Lower bounds from spin-reflection positivity for an 11-site piece of the square lattice in the extended Hubbard model

The sites, with one orbital each, lie on a square grid:

 1   2   3   4
 5   6   7   8   9
        10  11

The 14 nearest-neighbour bonds are 1–2–3–4, 5–6–7–8–9, 10–11, 1–5, 2–6, 3–7, 4–8, 7–10 and 8–11. The Hamiltonian is H = −t Σ hᵢⱼ + U Σ nᵢ↑nᵢ↓ + V Σ (nᵢ − 1)(nⱼ − 1), where hᵢⱼ = Σσ (c†ᵢσ cⱼσ + h.c.) hops along a bond. Here t = 1, U = 6 and V = 1.5 on the bonds, so energies are in units of t.

E(M) is the lowest energy of this finite lattice model with 11 electrons and Sᶻ = M, that is, with total spin at least M. We certify these energies and the spin gap.

Bounds are rounded outwards (lower ones down, upper ones up), unless marked ≈. Differences and percentages come from the printed numbers, and errors marked < are rounded up.

Sites 2, 4, 5, 7, 9 and 11 form one sublattice, against five in the other, and we start from half the difference, M = 1/2. Exchange particles and holes for the down spins, with a sign on one sublattice. A state becomes a 462×462 matrix W, indexed by the occupations a of six up electrons and b of six down holes. H acts as L(W) = TW + WT + D∘W, where T is the spinless hopping, ∘ multiplies entries, and D(a, b) = ½Σᵢⱼ Vᵢⱼ(aᵢ − bᵢ)(aⱼ − bⱼ) with Vᵢᵢ = 6. Moving one electron from site 1 to 2 costs D = 6 − 1.5 = 4.5. The matrix V has no eigenvalue below 1.74, so the cross term −a·Vb is minus a Gram matrix.

Replacing a Hermitian W by |W| can't raise that term and changes no other, so some lowest state has W₀ ⪰ 0 (Lieb). If W ≻ 0 and L(W) ⪰ eW, then E(1/2) tr(W₀W) = tr(W₀L(W)) ≥ e tr(W₀W). This matrix form of Barta's bound needs only 462×462 factorizations for 213,444 amplitudes. The one-electron levels are ±2.839, ±1.972, ±1.094, ±0.840, ±0.389 and 0. W = 1 has L(W) = 2T, so the lowest six give e ≈ 2×(−7.134) = −14.268. The best determinant found gives −5.34032 and a converged Lanczos vector −6.22552. Errors below are measured from the latter, as shares of the correlation energy between the two, 0.88520.

The matrix exp(−βT) is a projected spin-density-wave state, and multiplying its entries by exp(−gD), a Jastrow factor, keeps it positive. With tr W² = 1 and δ = 10⁻⁷ added to the diagonal, the largest e and the Rayleigh quotient bracket E(1/2) (a dash is below −100):

β | g = 0 | g = 0.05 | g = 0.1 | g = 0.2 | g = 0.3
0.2 | [−9.5, −4.3] | [−10.2, −3.8] | [−10.9, −3.2] | [−12.0, −2.2] | [−12.8, −1.4]
0.4 | [−13.5, −5.58] | [−7.9, −5.44] | [−8.7, −4.9] | [−10.3, −3.7] | [−11.5, −2.6]
0.5 | [−29, −5.52] | [−9.1, −5.71] | [−7.9, −5.45] | [−9.6, −4.3] | [−11.0, −3.1]
1 | [–, −3.9] | [−35, −5.30] | [−11.9, −5.91] | [−8.2, −5.63] | [−9.6, −4.4]
2 | [–, −2.1] | [−60, −4.0] | [−22, −5.23] | [−10.5, −5.86] | [−10.4, −5.0]
5 | [–, −1.3] | [−76, −3.2] | [−34, −4.5] | [−26, −5.54] | [−24, −5.0]

The best lower bound here, at β = 0.5 and g = 0.1, errs by 189%, and the best upper bound, at β = 1 and g = 0.1, by 36%. Lanczos vectors grown from W = 1 needn't be positive, so δ is tuned for their lower bounds.

steps | least eigenvalue of W | δ | E(1/2) ≥ | error | E(1/2) ≤ | error
4 | −0.01 | 0.03 | −8.44 | 250% | −5.544 | 77%
8 | −0.004 | 0.03 | −7.80 | 178% | −6.070 | 18%
12 | −0.003 | 0.03 | −8.76 | 286% | −6.181 | 5.0%
16 | −3×10⁻⁴ | 0.01 | −8.02 | 203% | −6.210 | 1.8%
24 | −10⁻⁴ | 0.003 | −7.68 | 164% | −6.22469 | 0.094%
32 | 3×10⁻⁵ | 0.001 | −6.51 | 32% | −6.22550 | 0.0023%
48 | 5×10⁻⁵ | 3×10⁻⁵ | −6.238 | 1.4% | −6.22552 | <0.002%

After 135 Lanczos steps, W's eigenvalues begin 0.634, 0.278, 0.250, 0.222 and 0.192. With δ = 10⁻⁹ it proves −6.22553 ≤ E(1/2) ≤ −6.22552, in 1.6 s. Other sectors go the same way.

M | size of W | free electrons | E(M) ≥ | E(M) ≤ | E(M) − E(M − 1)
1/2 | 462 | −14.268 | −6.2256 | −6.2255 | –
3/2 | 330 | −13.490 | −5.8363 | −5.8362 | [0.3892, 0.3894]
5/2 | 165 | −11.810 | −5.1225 | −5.1224 | [0.7137, 0.7139]
7/2 | 55 | −9.622 | −4.1142 | −4.1141 | [1.0082, 1.0084]
9/2 | 11 | −5.678 | −2.4100 | −2.4099 | [1.7041, 1.7043]
11/2 | 1 | 0.000 | 0.0000 | 0.0000 | [2.4099, 2.4100]

So the ground state is a doublet, and the lowest state of higher spin is 0.3892 to 0.3894 above it, against 0.778 for free electrons.